Closed-form bounds for a C₁₈H₁₂ hydrocarbon with four hexagons in the Hubbard model

The molecule is C₁₈H₁₂, with the SMILES C=C1C=CC=C2C1=CC1=CC=CC3=CC=CC2=C31. Its 18 carbons, numbered in that order, have one π orbital each, and the 21 bonds are 1–2–…–18, 2–7, 6–17, 9–18 and 13–18. The Hamiltonian is H = −t Σ hᵢⱼ + U Σ nᵢ↑nᵢ↓, where hᵢⱼ = Σσ (c†ᵢσ cⱼσ + h.c.) hops along a bond. Here t = 1 and U = 2, so energies are in units of t.

We bracket E₀, the lowest energy of this finite lattice model with 18 π electrons, from the bond graph and its spectrum. Working figures are rounded, while bounds come from interval arithmetic.

Bounds are rounded outwards (lower ones down, upper ones up), and working figures to the nearest. Gaps and percentages come from the printed bounds, and a percentage after “at least” is rounded down.

The graph is bipartite, with the nine atoms 1, 3, 5, 7, 9, 11, 13, 15 and 17 on one sublattice and nine on the other, so by Lieb's theorem the ground state has spin 0. Its adjacency matrix A has no zero eigenvalues, and the eigenvalues are ±x, where y = x² solves y⁹ − 21y⁸ + 179y⁷ − 809y⁶ + 2123y⁵ − 3321y⁴ + 3041y³ − 1510y² + 326y − 9 = 0. So x = 2.5350, 2.1322, 1.7640, 1.5471, 1.3250, 1 (twice), 0.8570 and 0.1791. Dropping the repulsion gives E₀ ≥ −2Σx ≥ −24.679.

Langer and Mattis's bound splits H − 9 by spin, into two copies of Tσ + 0.5Σsᵢ(nᵢσ − ½), where Tσ is one spin's hopping and sᵢ = 2nᵢ,−σ − 1 = ±1 is conserved. With s the diagonal matrix of those signs, each is at least −½tr√(A² + 0.25 − 0.5(As + sA)). Changing sign on one sublattice reverses only the last term, so by concavity it can be dropped:
E₀ ≥ 9 − tr√(A² + 0.25) ≈ 9 − 2(2.5838 + 2.1900 + 1.8335 + 1.6259 + 1.4162 + 2×1.1180 + 0.9922 + 0.5311) = −17.8174, and the certified bound is E₀ ≥ −17.818.

Counting closed walks avoids the eigenvalues. From tr A² = 42, Jensen's inequality gives E₀ ≥ 9 − 18√(7/3 + 0.25) ≥ −19.931. The graph has 21 bonds, 31 two-bond paths, 46 three-bond paths, seven three-armed stars and four 6-cycles, so tr A⁴ = 2×21 + 4×31 = 166 and tr A⁶ = 2×21 + 12×31 + 6×46 + 12×7 + 12×4 = 822. The Gauss rule with these moments of y = x² has nodes at the roots of 153y² − 978y + 871, 1.0696 and 5.3226, with weights 12.6514 and 5.3486. It can only overestimate √(y + 0.25), whose fourth derivative is negative, so E₀ ≥ −18.160, which recovers 84% of the 2.113 that Jensen lost.

For upper bounds, let the two spins fill the negative levels of −A with opposite staggered potentials ±Δ. At Δ = 0.3, with ω = √(x² + Δ²), each eigenvalue ±x contributes −x²/ω to the hopping energy and Δ/ω to the total staggered moment.

x | eigenvalues | ω | x²/ω | Δ/ω
2.5350 | 2 | 2.5527 | 2.5174 | 0.1175
2.1322 | 2 | 2.1532 | 2.1114 | 0.1393
1.7640 | 2 | 1.7893 | 1.7391 | 0.1677
1.5471 | 2 | 1.5759 | 1.5188 | 0.1904
1.3250 | 2 | 1.3585 | 1.2923 | 0.2208
1.0000 | 4 | 1.0440 | 0.9579 | 0.2874
0.8570 | 2 | 0.9080 | 0.8089 | 0.3304
0.1791 | 2 | 0.3494 | 0.0918 | 0.8586

The hopping energy is −23.9910, and the moment per atom is m = 0.28883. Each atom's double occupancy is (1 − mᵢ²)/4, and uneven moments only lower the total, so this spin-density wave's repulsion is at most 9(1 − m²) ≈ 8.2492, and E₀ ≤ −15.741. A self-consistent unrestricted determinant reaches −15.836, with |n↑ − n↓| = 0.68 (1), 0.38 (8), 0.33 (3), 0.31 (10, 12), 0.29 (5), 0.26 (14), 0.25 (16), 0.24 (2, 4), 0.20 (6, 7), 0.19 (11), 0.17 (15), 0.16 (9), 0.15 (17), 0.13 (13) and 0.11 (18) on the atoms in brackets.

The free determinant Φ can also be mixed with Σ(nᵢ↑ − ½)(nᵢ↓ − ½)Φ. Φ's bond orders pᵢⱼ = (sign A)ᵢⱼ are 0.746 (1–2), 0.491 (2–3), 0.410 (2–7), 0.741 (3–4), 0.588 (4–5), 0.663 (5–6), 0.483 (6–7), 0.432 (6–17), 0.690 (7–8), 0.516 (8–9), 0.598 (9–10), 0.511 (9–18), 0.647 (10–11), 0.692 (11–12), 0.550 (12–13), 0.553 (13–14), 0.527 (13–18), 0.699 (14–15), 0.639 (15–16), 0.623 (16–17) and 0.540 (17–18). Before rounding, they have Σp⁴ = 3.002 over all pairs and Σp³ = 4.597 over bonds. By Wick's theorem the new state has norm² v = (18 + 2×3.002)/16 = 1.500, and lies (24.679 + 2×4.597)/(4v) = 5.646 above Φ. This two-state mixture has about −15.679 + 2.823 − √(2.823² + 4v), and gives E₀ ≤ −16.593.

With the two-state mixture, −17.818 ≤ E₀ ≤ −16.593, a gap of 7.4% of that state's binding energy from separate atoms. A matrix-product state of bond dimension 200 reaches −16.904, so at least 25% of that gap is on the upper side. The ground state is also a trial state at any other U′, with energy E₀ + (U′ − 2)D, where D = Σ⟨nᵢ↑nᵢ↓⟩. Langer and Mattis's bound is −22.601 at U′ = 0.5 and −13.543 at U′ = 4, so (−13.543 + 16.904)/2 ≤ D ≤ (−16.904 + 22.601)/1.5. The mean double occupancy D/18 therefore lies between 0.093 and 0.211.